Temple and Schur bounds for Cr₂Mn₂ as a butterfly

Sites 1, 2 are Cr³⁺ (s = 3/2); sites 3, 4 are Mn²⁺ (s = 5/2). H = Σ J Sᵢ·Sⱼ over 5 bonds (model values, cm⁻¹):
J = 24 on 1–2
J = 5 on 2–4
J = 4 on 1–3, 1–4, 2–3
Bound E(S), the lowest energy of total spin S, and find the ground state's spin.

Bounds are rounded outwards (lower ones down, upper ones up), and the squared elements w and the terms of Schur's sum are rounded up. Errors and differences come from the printed numbers.

With S(…) summing spins, H is H₀ = 24 S₁·S₂ + 4 S(1,2)·S(3,4) plus V = S₂·S₄. If S(1,2) and S(3,4) have spins a and b, H₀ has Kambe's levels ε = 10 a(a+1) − 2 b(b+1) + 2 S(S+1) − 90. Also S₂·S₄ ≥ −(3/2)×(5/2 + 1) = −5.25.

By Weyl, a sector's nth level is at least its nth ε − 5.25; ρ is this bound for n = 2. Its first Kambe state has ⟨H⟩ = η ≥ E, where each bond of V adds J × projection factors × the dot product of the groups it joins. V's squared elements w to other states follow from 6j symbols, and only nonzero ones are listed. Temple gives E ≥ η − Σw/(ρ − η) if η < ρ. The Schur complement gives E ≥ L if L < ρ and Σ w/(ε − 5.25 − L) ≤ η − L.

S = 0, 4 multiplets: (a, b) = (0, 0) at ε = −90, (1, 1) at −74, (2, 2) at −42, (3, 3) at 6.
  η = −90 + 0 = −90, and ρ = −79.25.
  To (1, 1) at −74: w = 175/16 < 10.938
  Temple: E ≥ −90 − 10.938/10.75 ≥ −91.018.
  Schur: L = −90.936 works, as 10.938/11.686 ≤ 0.936 ≤ 0.936.

S = 1, 10 multiplets: (a, b) = (0, 1) at ε = −90, (1, 2) at −78, (1, 1) at −70, (1, 0) at −66, …
  η = −90 + 0 = −90, and ρ = −83.25.
  To (1, 2) at −78: w < 6.667
  To (1, 1) at −70: w = 5/8 = 0.625
  To (1, 0) at −66: w < 3.646
  Temple: E ≥ −90 − 10.938/6.75 ≥ −91.621.
  Schur: L = −91.076 works, as 6.667/7.826 + 0.625/15.826 + 3.646/19.826 ≤ 0.852 + 0.0395 + 0.1839 = 1.0754 ≤ 1.076.

S = 2, 14 multiplets: (a, b) = (0, 2) at ε = −90, (1, 3) at −82, (1, 2) at −70, (1, 1) at −62, …
  η = −90 + 0 = −90, and ρ = −87.25.
  To (1, 3) at −82: w = 81/16 = 5.0625
  To (1, 2) at −70: w = 15/8 = 1.875
  To (1, 1) at −62: w = 4
  Temple: E ≥ −90 − 10.9375/2.75 ≥ −93.978.
  Schur: L = −91.479 works, as 5.0625/4.229 + 1.875/16.229 + 4/24.229 ≤ 1.1971 + 0.1156 + 0.1651 = 1.4778 ≤ 1.479.

S = 3, 15 multiplets: (a, b) = (0, 3) at ε = −90, (1, 4) at −86, (1, 3) at −70, (2, 5) at −66, …
  η = −90 + 0 = −90, and ρ = −91.25.
  To (1, 4) at −86: w < 3.572
  To (1, 3) at −70: w = 15/4 = 3.75
  To (1, 2) at −58: w < 3.617
  Temple fails, as η ≥ ρ.
  Schur: L = −92.738 works, as 3.572/1.488 + 3.75/17.488 + 3.617/29.488 ≤ 2.4006 + 0.2145 + 0.1227 = 2.7378 ≤ 2.738.

Diagonalization certifies −90.68164 ≤ E(0) ≤ −90.68163. Errors from that upper end, relative to η − E ≈ −90 + 90.68163 = 0.68163, with Schur and Ritz keeping the lowest Kambe states exactly:
  Weyl: ≥ −95.25 (670%)
  Temple: ≥ −91.018 (49%)
  1 state: ≥ −90.936 (37%), ≤ −90 (100%)
  2 states: ≥ −90.68212 (0.072%), ≤ −90.6761 (0.81%)
  3 states: ≥ −90.68164 (<0.01%), ≤ −90.68163 (<0.01%)

For other spins Weyl gives E(4) ≥ −95.25 from (0, 4), E(5) ≥ −95.25 from (0, 5), E(6) ≥ −51.25 from (1, 5), and no less for the rest. Schur improves that to E(5) ≥ −90.653. That leaves S = 0, 1, 2, 3 and 4 open. With every sector diagonalized, E(4) ≤ −92.4445 and any other spin has E ≥ −91.1805, so 4 is lowest, by at least 1.264 cm⁻¹.